Intermediate Hamiltonians for a donor with a Gaussian central cell in two dimensions

In the continuum in two dimensions, H = −½∇² + V(r) in atomic units, with V(r) = −1/r − 2e^(−4r²). Bound the lowest level E with |m| = 1 and with |m| = 2, by splitting off a solvable Coulomb Hamiltonian H₀ and projecting the rest on N functions. Errors, in brackets, are relative to the binding energy.

Bounds are rounded outwards (lower ones down, upper ones up), and the Sturmians' κ and Z in the safe direction. Errors come from the printed numbers.

Write H = H₀ + W with W > 0. By Cauchy–Schwarz, W ≥ Σ|i⟩(B⁻¹)ᵢⱼ⟨j| for any N functions, where Bᵢⱼ = ⟨i|1/W|j⟩. Bazley takes H₀'s lowest eigenstates, so the levels are bounded below by those of an N×N matrix, but capped at the first level of H₀ that is left out. Ritz's upper bound uses ⟨i|W|j⟩ in place of B⁻¹. Integrals and eigenvalues are enclosed in interval arithmetic, and errors are measured from the middle of a validated node count's interval. The tables give that matrix's lowest eigenvalue, the cap, and the resulting bounds.

For |m| = 1, −0.2411909 < E < −0.2411908, and the next level is between −0.08414 and −0.08413. The base potential −1.5/r leaves W = 0.5/r − 2e^(−4r²). H₀'s levels begin −0.5, −0.18 and −9/98, and its first two reduced radial functions are r^(3/2) e^(−r) and (1 − 2r/5)r^(3/2) e^(−3r/5). In the first, ⟨1/W⟩ ≈ 4.16419, whose inverse 0.240143 replaces ⟨W⟩ ≈ 0.284145. For N = 2, with normalized functions, B ≈ [[4.164191, −1.397783], [−1.397783, 12.03539]] and B⁻¹ ≈ [[0.249884, 0.0290214], [0.0290214, 0.0864588]].
N | matrix's lowest | cap | lower | Ritz | lower, next level
1 | −0.2599 | −0.18 | −0.260 (7.8%) | −0.215 (11%) | −0.1800 (114%)
2 | −0.2553 | −9/98 | −0.256 (6.1%) | −0.2347 (2.7%) | −0.0919 (9.2%)
3 | −0.2541 | −1/18 | −0.255 (5.7%) | −0.2364 (2.0%) | −0.0888 (5.5%)
4 | −0.2536 | −9/242 | −0.254 (5.3%) | −0.2370 (1.7%) | −0.0886 (5.3%)
6 | −0.2532 | −0.02 | −0.254 (5.3%) | −0.2374 (1.6%) | −0.0883 (5.0%)

The deeper base −5.2/r, tuned for N = 6, has the levels −1352/225, −2.1632 and −1352/1225. In its lowest state, ⟨1/W⟩ ≈ 0.1450456, whose inverse 6.89438 replaces ⟨W⟩ ≈ 8.97617. For N = 2, with normalized functions, B ≈ [[0.1450456, −0.04888058], [−0.04888058, 0.4129506]] and B⁻¹ ≈ [[7.18083, 0.849988], [0.849988, 2.52221]].
N | matrix's lowest | cap | lower | Ritz | lower, next level
1 | 0.885 | −2.1632 | −2.17 (800%) | 2.97 (1330%) | −2.17 (2480%)
2 | −0.1767 | −1352/1225 | −1.104 (358%) | −0.116 (52%) | −1.11 (1220%)
3 | −0.24483 | −1352/2025 | −0.668 (177%) | −0.230 (4.6%) | −0.668 (694%)
4 | −0.24715 | −1352/3025 | −0.447 (85%) | −0.2363 (2.0%) | −0.447 (431%)
6 | −0.24716 | −1352/5625 | −0.2472 (2.5%) | −0.2363 (2.0%) | −0.241 (186%)
The cap sets the lower bound on E at N = 1, 2, 3 and 4.

Bound Coulomb states are not complete, but the Sturmians Sₙ, which are r^(3/2) e^(−κr) times Laguerre polynomials orthonormal in the weight 1/r, are. With a base −Z/r, they make H₀ + ½κ² diagonal, with entries κ(n + 1.5) − Z for n = 0, 1, …. Projecting W on Sₙ/r then proves E ≥ −½κ² if that diagonal plus B⁻¹ is positive, and no omitted entry is negative. Any Z ≥ 1.5 keeps W positive, and Z is taken about as large as the omitted entries allow. The Ritz column uses its own κ, at which −½κ² is its result. For N = 1, κ = 0.7042 and Z = 1.76 give the entries −0.7037 and 0.0005, and B⁻¹ ≈ 0.703747 lifts the first to 0.000047. For N = 2, κ = 0.6967 and Z = 2.43 give the entries −1.38495, −0.68825 and 0.00845. Then B ≈ [[0.7209662, 0.02763976], [0.02763976, 0.7352248]], and the sum [[0.00407949, −0.0522186], [−0.0522186, 0.673841]] has determinant 0.000022.
N | κ | Z | lower | Sturmian Ritz | time
1 | 0.7042 | 1.76 | −0.2480 (2.8%) | −0.2378 (1.4%) | 0.1 s
2 | 0.6967 | 2.43 | −0.2427 (0.63%) | −0.2392 (0.83%) | 0.3 s
3 | 0.69534 | 3.1 | −0.24175 (0.23%) | −0.2401 (0.45%) | 0.6 s
4 | 0.6949 | 3.8 | −0.24145 (0.11%) | −0.24063 (0.23%) | 0.7 s
6 | 0.69467 | 5.2 | −0.241284 (0.039%) | −0.24105 (0.058%) | 1.1 s
From below, two Sturmians beat the best result with six bound states.

For |m| = 2, −0.08003764 < E < −0.08003763, and the next level is between −0.040835 and −0.040834. With the base −1.5/r, H₀'s levels begin −0.18, −9/98 and −1/18, and its first two reduced radial functions are r^(5/2) e^(−3r/5) and (1 − 6r/35)r^(5/2) e^(−3r/7). In the first, ⟨1/W⟩ ≈ 10.00114, whose inverse 0.0999886 replaces ⟨W⟩ ≈ 0.119701. For N = 2, with normalized functions, B ≈ [[10.0011, −3.37608], [−3.37608, 22.0005]] and B⁻¹ ≈ [[0.105452, 0.0161820], [0.0161820, 0.0479367]].
N | matrix's lowest | cap | lower | Ritz | lower, next level
1 | −0.0800114 | −9/98 | −0.0919 (15%) | −0.0602 (25%) | −0.0919 (125%)
2 | −0.08151 | −1/18 | −0.0816 (2.0%) | −0.0785 (1.9%) | −0.0556 (36%)
3 | −0.08139 | −9/242 | −0.0814 (1.7%) | −0.0789 (1.4%) | −0.04154 (1.7%)
4 | −0.08132 | −9/338 | −0.0814 (1.7%) | −0.07914 (1.1%) | −0.04154 (1.7%)
6 | −0.08125 | −9/578 | −0.0813 (1.6%) | −0.07926 (0.97%) | −0.04151 (1.7%)
The cap sets the lower bound on E at N = 1.

The deeper base −3.4/r, tuned for N = 6, has the levels −0.9248, −578/1225 and −578/2025. In its lowest state, ⟨1/W⟩ ≈ 0.920415, whose inverse 1.08647 replaces ⟨W⟩ ≈ 1.29208. For N = 2, with normalized functions, B ≈ [[0.920415, −0.309540], [−0.309540, 2.02259]] and B⁻¹ ≈ [[1.14542, 0.175297], [0.175297, 0.521243]].
N | matrix's lowest | cap | lower | Ritz | lower, next level
1 | 0.1617 | −578/1225 | −0.472 (490%) | 0.368 (560%) | −0.472 (1060%)
2 | −0.06007 | −578/2025 | −0.286 (257%) | −0.0496 (38%) | −0.286 (600%)
3 | −0.079192 | −578/3025 | −0.192 (140%) | −0.0784 (2.0%) | −0.192 (370%)
4 | −0.0800558 | −578/4225 | −0.1369 (71%) | −0.080001 (0.046%) | −0.1369 (235%)
6 | −0.0800605 | −0.08 | −0.080061 (0.029%) | −0.080010 (0.035%) | −0.0800 (96%)
The cap sets the lower bound on E at N = 1, 2, 3 and 4.

With Sturmians, the entries are κ(n + 2.5) − Z. For N = 1, κ = 0.429 and Z = 1.5 give the entries −0.4275 and 0.0015, and B⁻¹ ≈ 0.499393 lifts the first to 0.072. For N = 2, κ = 0.40012 and Z = 1.8 give the entries −0.7997, −0.39958 and 0.00054. Then B ≈ [[1.2504668, 0.00092128032], [0.00092128032, 1.2518216]], and the sum [[1.79×10⁻⁶, −0.000589], [−0.000589, 0.399]] has determinant 3.7×10⁻⁷.
N | κ | Z | lower | Sturmian Ritz | time
1 | 0.429 | 1.5 | −0.0921 (15%) | −0.0800358 (0.0023%) | 0.1 s
2 | 0.40012 | 1.8 | −0.080049 (0.014%) | −0.0800358 (0.0023%) | 0.3 s
3 | 0.400107 | 2.2 | −0.0800429 (0.0066%) | −0.0800359 (0.0022%) | 0.6 s
4 | 0.4001015 | 2.6 | −0.0800407 (0.0038%) | −0.0800360 (0.0020%) | 0.9 s
6 | 0.4000974 | 3.4 | −0.0800390 (0.0017%) | −0.0800363 (0.0017%) | 1.3 s
From below, two Sturmians beat the best result with six bound states.